Lehmann's bounds on four ¹Σ⁺ levels of He₂H₃⁵⁺ (line, R = 1.5 bohr)

Two electrons move in the continuum around fixed nuclei: H(1), He(1), He(2), H(2) and H(3) lie on a line in that order, with spacing R, where R = 1.5. In atomic units Ĥ = h₁ + h₂ + 1/r₁₂, with h = −∇²/2 − 1/r_H(1) − 2/r_He(1) − 2/r_He(2) − 1/r_H(2) − 1/r_H(3). Energies omit the nuclear repulsion, 1/1.5 + 2·2/1.5 + 4/1.5 + 3·2/3 + 1/4.5 + 2/4.5 + 1/6 ≈ 8.833. The point group is C∞v, of whose rotations about the z axis only multiples of 45° are used to sort the states. In the sector ¹Σ⁺ (totally symmetric), the levels are E₀ ≤ E₁ ≤ …, with each multiplet counted once. Enclose the lowest few together.

Energy bounds are rounded outwards (lower ones and ρ down, upper ones up), and certified gaps are rounded up. Heights above E₀ and their percentages come from the printed bounds.

The states of h below −1.25 are counted by the eigenvalues above 1 of its Birman–Schwinger kernel. Expanding that in 1925 Sturmians, with a bound on the rest, shows that eigenvalue number 24 is at most 0.978, so there are only 23: 9×σ + 5×π + 2×δ. Gaussian orbitals |i⟩ approximate those, and 5×σ + δ + 3×π more allow for correlation. Bounds on their residuals prove h ≥ Σ eᵢ|i⟩⟨i| − 1.25(1 − P), where P projects on all 36. These are the main ones used below, with their radius about the centre of charge, their mean inverse distance from each kind of centre (which shows where they sit) and their e:

orbital | √⟨r²⟩ | ⟨1/r_H(1)⟩ | ⟨1/r_He(1)⟩ | ⟨1/r_He(2)⟩ | ⟨1/r_H(2)⟩ | ⟨1/r_H(3)⟩ | e
1σ | 1.08 | 0.46 | 1.28 | 1.50 | 0.51 | 0.28 | −4.883
2σ | 1.38 | 0.55 | 1.47 | 1.26 | 0.54 | 0.29 | −4.150
3σ | 2.15 | 0.32 | 0.43 | 0.70 | 1.21 | 0.66 | −2.979
4σ | 2.8 | 1.13 | 0.74 | 0.48 | 0.35 | 0.30 | −2.508
5σ | 2.2 | 0.36 | 0.58 | 0.63 | 0.40 | 0.26 | −2.144

Without repulsion a configuration has its bare energy, the sum of its e. A state with an electron outside P is only known to lie above −4.883 − 1.25 = −6.133, a ceiling on every bound from these orbitals. Bazley's projection restores part of the repulsion: by Cauchy–Schwarz, 1/r₁₂ is at least the operator that is (Q r₁₂ Q)⁻¹ on a set Q of configurations and 0 elsewhere, so that replacement lowers every level.

Alone in Q, a configuration is lifted by 1/⟨r₁₂⟩, which is less than its true ⟨1/r₁₂⟩, while the others stay at their bare energies. The lowest few are:

sector | configuration | bare | ⟨r₁₂⟩ | bare + 1/⟨r₁₂⟩ | ⟨1/r₁₂⟩
¹Σ⁺ | (1σ)² | −4.883 − 4.883 = −9.766 | 1.274 | −8.98 | 1.06
¹Σ⁺ | 1σ 2σ | −4.883 − 4.150 = −9.033 | 1.063 | −8.09 | 1.29
¹Σ⁺ | (2σ)² | −4.150 − 4.150 = −8.300 | 1.570 | −7.66 | 0.952
¹Σ⁺ | 1σ 3σ | −4.883 − 2.979 = −7.862 | 2.393 | −7.44 | 0.587
¹Σ⁺ | 1σ 4σ | −4.883 − 2.508 = −7.391 | 2.474 | −6.99 | 0.574
¹Σ⁺ | 2σ 3σ | −4.150 − 2.979 = −7.129 | 2.427 | −6.72 | 0.592
¹Σ⁺ | 1σ 5σ | −4.883 − 2.144 = −7.027 | 2.242 | −6.58 | 0.580

That projection supplies a ρ ≤ Eₙ. Take the lowest n Ritz functions ψ of K correlated Gaussians, with upper bounds λ and residuals r = (Ĥ − λ)ψ. If their matrix of (Ĥ − x)(Ĥ − ρ) has k negative eigenvalues, then at least k levels lie between x and ρ, so Eₙ₋ₖ > x. That is Lehmann's bound. Even with half its kinetic energy, h is certified to stay above −7.9. So with T the electrons' kinetic energy and any s > 0, Ĥ + c ≥ (T + s)/2 for c = 15.8 + s/2. Dividing the product by Ĥ + c gives a weighted bound, in which (ρ + c)μ takes the place of ‖r‖² when x is near λ, for a certified μ ≥ 2⟨r|(T + s)⁻¹|r⟩. For comparison, "one by one" estimates the gap from applying that to single functions from the top down, each taking as its ρ the better of the result for the level above and Bazley's bound on it.

¹Σ⁺ has 14·15/2 (σ⊗σ) + 8·9/2 (π⊗π) + 3·4/2 (δ⊗δ) = 147 configurations. With Q made from the lowest orbitals:

orbitals | size of Q | E₀ ≥ | E₁ ≥ | E₂ ≥ | E₃ ≥ | E₄ ≥
1 | 1 | −9.033 | −8.982 | −8.300 | −7.862 | −7.391
2 | 3 | −8.951 | −8.090 | −7.862 | −7.575 | −7.391
3 | 6 | −8.938 | −8.085 | −7.573 | −7.391 | −7.386
5 | 7 | −8.933 | −8.085 | −7.571 | −7.391 | −7.386
7 | 16 | −8.919 | −8.052 | −7.549 | −7.383 | −6.947
12 | 25 | −8.916 | −8.041 | −7.538 | −7.360 | −6.941
23 | 63 | −8.908 | −8.027 | −7.528 | −7.354 | −6.922
29 | 93 | −8.898 | −8.013 | −7.511 | −7.336 | −6.919
36 | 147 | −8.878 | −7.970 | −7.482 | −7.329 | −6.895

Take n = 4, ρ = −6.895, s = 5 and c = 18.3. In brackets is each Ritz value's gap to its weighted lower bound, with both rounded outwards:

K | λ₀ | λ₁ | λ₂ | λ₃ | seconds
8 | −8.652 (no bound) | −7.725 (no bound) | −7.185 (no bound) | −6.854 (no bound) | 0.3
16 | −8.782 (2.371) | −7.819 (2.666) | −7.318 (2.089) | −7.179 (1.883) | 0.8
32 | −8.819 (0.242) | −7.872 (1.066) | −7.391 (1.171) | −7.251 (1.114) | 1.7
64 | −8.835 (0.043) | −7.893 (0.133) | −7.420 (0.386) | −7.281 (0.421) | 4.5
128 | −8.8385 (0.0068) | −7.898 (0.022) | −7.426 (0.054) | −7.289 (0.097) | 15
256 | −8.83892 (0.00095) | −7.8987 (0.0028) | −7.4272 (0.0070) | −7.290 (0.014) | 60

At K = 256, the certified gaps compare with the estimates from the matrix's diagonal alone:

level | ‖r‖²/(ρ − λ) | unweighted gap | μ(ρ + c)/(ρ − λ) | weighted gap | one by one
E₀ | 0.553/1.94392 ≈ 0.28 | 0.31 | 0.000160·11.405/1.94392 ≈ 0.00094 | 0.00095 | 0.0018
E₁ | 0.523/1.0037 ≈ 0.52 | 0.81 | 0.000238·11.405/1.0037 ≈ 0.0027 | 0.0028 | 0.0058
E₂ | 0.586/0.5322 ≈ 1.1 | 1.2 | 0.000320·11.405/0.5322 ≈ 0.0069 | 0.0070 | 0.028
E₃ | 0.560/0.395 ≈ 1.4 | 1.1 | 0.000432·11.405/0.395 ≈ 0.012 | 0.014 | 0.012

level | leading configurations (uncertified) | best enclosure | height above E₀
E₀ | (1σ)² 93% | [−8.83987, −8.83892] | —
E₁ | 1σ 2σ 89% | [−7.9015, −7.8987] | [0.93742, 0.94117] (±0.20%)
E₂ | (2σ)² 66%, 1σ 3σ 21% | [−7.4342, −7.4272] | [1.40472, 1.41267] (±0.28%)
E₃ | 1σ 3σ 66%, (2σ)² 21% | [−7.304, −7.290] | [1.53492, 1.54987] (±0.48%)